A band-filling lower bound for the Hubbard model on the square-octagon lattice at n = 3/4

Spin-½ electrons move on an infinite two-dimensional lattice with sites A, B, C and D in each cell. Each cell's bonds, with the far end's cell offset in brackets, are of two types:
  α (in squares): A–B, A–D, B–C, C–D
  β (between squares): A–C(1,0), B–D(0,1)
Each site has three bonds.

  H = −Σ_bonds t T_ij + Σ_sites U d_i,

with T_ij = Σ_σ (c†_iσ c_jσ + h.c.), n_i = n_i↑ + n_i↓ and d_i = n_i↑ n_i↓. Here t = 1 and U = 6. There are n = 3/4 electrons per site, or 3 per cell, and e is the ground-state energy per site. How well does Pauli's principle for the Hubbard operators bound e?

Bounds are rounded outwards (lower ones down, upper ones up), and a tiny safety margin can shift even round values. Gaps and percentages come from the printed numbers.

All sites are equivalent, so a ground state averaged over lattice symmetries and spin rotations has ⟨n_iσ⟩ = 3/8. Split c_σ into ξ_σ = c_σ(1 − n_−σ) and η_σ = c_σ n_−σ. Their mean anticommutators are 5/8 and 3/8, with no cross term. On a site Σ_σ η†η = 2d and ξ†η = 0, so for any μ and λ, H − μN is a quadratic form in (ξ, η). Each level ε of the hopping matrix gives it the block [[ε − μ, ε − λ], [ε − λ, ε − μ + 3]]. Since 0 ≤ A†A ≤ {A, A†} for any sum A of these operators, the matching block of occupations lies between 0 and diag(5/8, 3/8). Its least energy f is the sum of the negative eigenvalues of that diagonal matrix times the form's block. They solve E² − τE + D = 0, with τ the product's trace and D its determinant. With both spins,
  e ≥ 0.75μ + 2 avg f(ε),
where avg is the mean over the levels.

At wave vector k the levels solve ε⁴ − 6ε² + (4 cos k₁ + 4 cos k₂)ε + 1 − 2 cos(k₁ + k₂) − 2 cos(k₁ − k₂) = 0. Let w sum the products of t over the walks of j steps from A to each site. By j:
    1: 1 on B, D, C(1,0). Σw² = 3.
    2: 3 on A; 2 on C; 1 on B(0,−1), D(0,1), B(1,0), D(1,0). Σw² = 17.
    3: 6 on B, D; 5 on C(1,0); 2 on A(−1,0), A(1,0); 1 on A(0,−1), C(0,−1), A(0,1), C(0,1), B(1,−1), D(1,1). Σw² = 111.
    4: 17 on A; 14 on C; 8 on B(0,−1), D(0,1), B(1,0), D(1,0); 2 on B(−1,0), D(−1,0), D(0,−1), B(0,1), C(1,−1), C(1,1), C(2,0); 1 on A(−1,−1), A(−1,1), A(1,−1), A(1,1). Σw² = 773.
    5: 39 on B, D; 33 on C(1,0); 18 on A(−1,0), A(1,0); 12 on A(0,−1), A(0,1); 11 on 4 sites; 4 on C(−1,0); 3 on 4 sites; 2 on 4 sites; 1 on 4 sites. Σw² = 5623.
    6: 111 on A; 96 on C; 62 on 4 sites; 26 on C(1,−1), C(1,1); 25 on 4 sites; 22 on C(2,0); 15 on 4 sites; 4 on 4 sites; 3 on 4 sites; 2 on 4 sites; 1 on 4 sites. Σw² = 42269.
The moment M_j = avg ε^j is (−1)^j w at the start, and M_2j = Σw². So M_2 = 3, M_4 = 17, M_6 = 111 and M_8 = 773, and odd ones vanish.

A site's |t| add up to 3, so x = ε/3 lies in [−1, 1], and any polynomial p(x) ≤ f there gives a bound. It suffices that p ≤ 0, p ≤ τ and p² − τp + D ≥ 0, which exact root isolation confirms. The mean of x^j is M_j/3^j.
  μ = 0.2, λ = −0.9: τ = ε + 0.925, D = 0.1875ε − 411/1280, p = −0.992x² + 1.136x − 0.341, and 0.15 + 2(−0.341 − 0.992 × 1/3) gives e ≥ −1.1934.
  μ = 0, λ = −0.9: τ = ε + 1.125, D = 0.28125ε − 243/1280, p = 0.525x⁴ + 0.242x³ − 1.534x² + 0.918x − 0.152, and 0 + 2(−0.152 − 1.534 × 1/3 + 0.525 × 17/81) gives e ≥ −1.1063.
  μ = 0, λ = −0.9: τ = ε + 1.125, D = 0.28125ε − 243/1280, p = −0.35x⁶ − 0.189x⁵ + 0.931x⁴ + 0.455x³ − 1.6x² + 0.889x − 0.15, and 0 + 2(−0.15 − 1.6 × 1/3 + 0.931 × 17/81 − 0.35 × 37/243) gives e ≥ −1.0825.
For the last, with each entry rounded from its exact value:
ε | τ | D | roots | f | p
−3 | −1.875 | −1.034 | −2.320, 0.445 | −2.320 | −2.324
−2.25 | −1.125 | −0.823 | −1.630, 0.505 | −1.630 | −1.632
−1.5 | −0.375 | −0.612 | −0.992, 0.617 | −0.992 | −0.993
−0.75 | 0.375 | −0.401 | −0.473, 0.848 | −0.473 | −0.476
0 | 1.125 | −0.190 | −0.149, 1.274 | −0.149 | −0.150
0.75 | 1.875 | 0.021 | 0.011, 1.864 | 0 | −0.017
1.5 | 2.625 | 0.232 | 0.092, 2.533 | 0 | −0.002
2.25 | 3.375 | 0.443 | 0.137, 3.238 | 0 | −0.004
3 | 4.125 | 0.654 | 0.165, 3.960 | 0 | −0.014

Upper bounds come from trial states. Uncorrelated sites, filled at random so as to minimize just the on-site terms, have energy 0. A Hartree–Fock state in a doubled cell (local spins up to 0.36, hardly any net spin, densities that differ by up to 0.22 on equivalent sites) gives e ≤ −0.6891. Separate strips holding 11/12 of the bonds, in matrix-product states of bond dimension 120, give e ≤ −0.8091. A gap is the distance from a lower bound to −0.8091, relative to the energy 0.8091 gained over the uncorrelated sites.

Higher degrees use longer walks:
highest degree allowed | μ | λ | lower bound | gap | seconds
2 | 0.2 | −0.9 | −1.1934 | 47% | 0.1
4 | 0 | −0.9 | −1.1063 | 37% | 0.1
6 | 0 | −0.9 | −1.0825 | 34% | 0.1
8 | −0.05 | −0.95 | −1.0802 | 34% | 0.2
12 | −0.04 | −0.95 | −1.0774 | 33% | 0.3
16 | −0.04 | −0.95 | −1.0760 | 33% | 0.5
24 | −0.03 | −0.95 | −1.0748 | 33% | 0.8

Bounding the two parts of H separately gives −1.3859 for the free band (at degree 24) and 0 for the on-site term, a gap of 71%. The table's last row closes 54% of that. With λ = μ, so that no multiple of ξ†η = 0 is added to H − μ Σ c†c, degree 24 gives −1.2163 in place of −1.0748.

Anderson's bound instead spreads one cell of H − μN over equivalent terms of an operator h on the sites A00 B00 C00 D00 D01 C10, numbered from 1, and takes its lowest level over all particle numbers. Sites are named by position, so B10 is site B of cell (1,0). The best weights, at μ = 0.78, round to
  h = −1.57 T_12 − 1.82(T_14 + T_23)/2 − 0.61 T_34 − 2(T_16 + T_25)/2 + 15.09(d_1 + d_2)/2 + 4.61(d_3 + d_4)/2 + 4.3(d_5 + d_6)/2 − 1.92(n_1 + n_2)/2 − 0.86(n_3 + n_4)/2 − 0.34(n_5 + n_6)/2.
With 0, 1, 2, … electrons the lowest levels are about 0.00, −3.23, −5.41, −6.01, −6.460, −6.458, −6.28, −4.61, −2.53, −0.07, 2.68, 9.31, 17.76. The proved minimum gives e ≥ [−6.4603 + 0.78 × 3]/4 ≥ −1.0301. A separate certificate, not shown, has less rounded coefficients, and its own minimum over all particle numbers gives −1.0298.
Below, U varies, and new upper bounds are from mean-field states.
U | separate parts | degree 24 | cluster | upper bound
1.5 | −1.3859 | −1.2411 | −1.3449 | −1.1683
3 | −1.3859 | −1.1620 | −1.2099 | −0.9570
6 | −1.3859 | −1.0748 | −1.0298 | −0.8091
12 | −1.3859 | −1.0001 | −0.8665 | −0.5800
24 | −1.3859 | −0.9494 | −0.7625 | −0.5771
The cluster beats the degree-24 bound at U = 6, 12 and 24.

Result: −1.0298 ≤ e ≤ −0.8091, a gap of 27%. The lower bound comes from the separate certificate for the cluster. The best mean-field energy found, −0.6891, is too high by 0.1200 to 0.3407.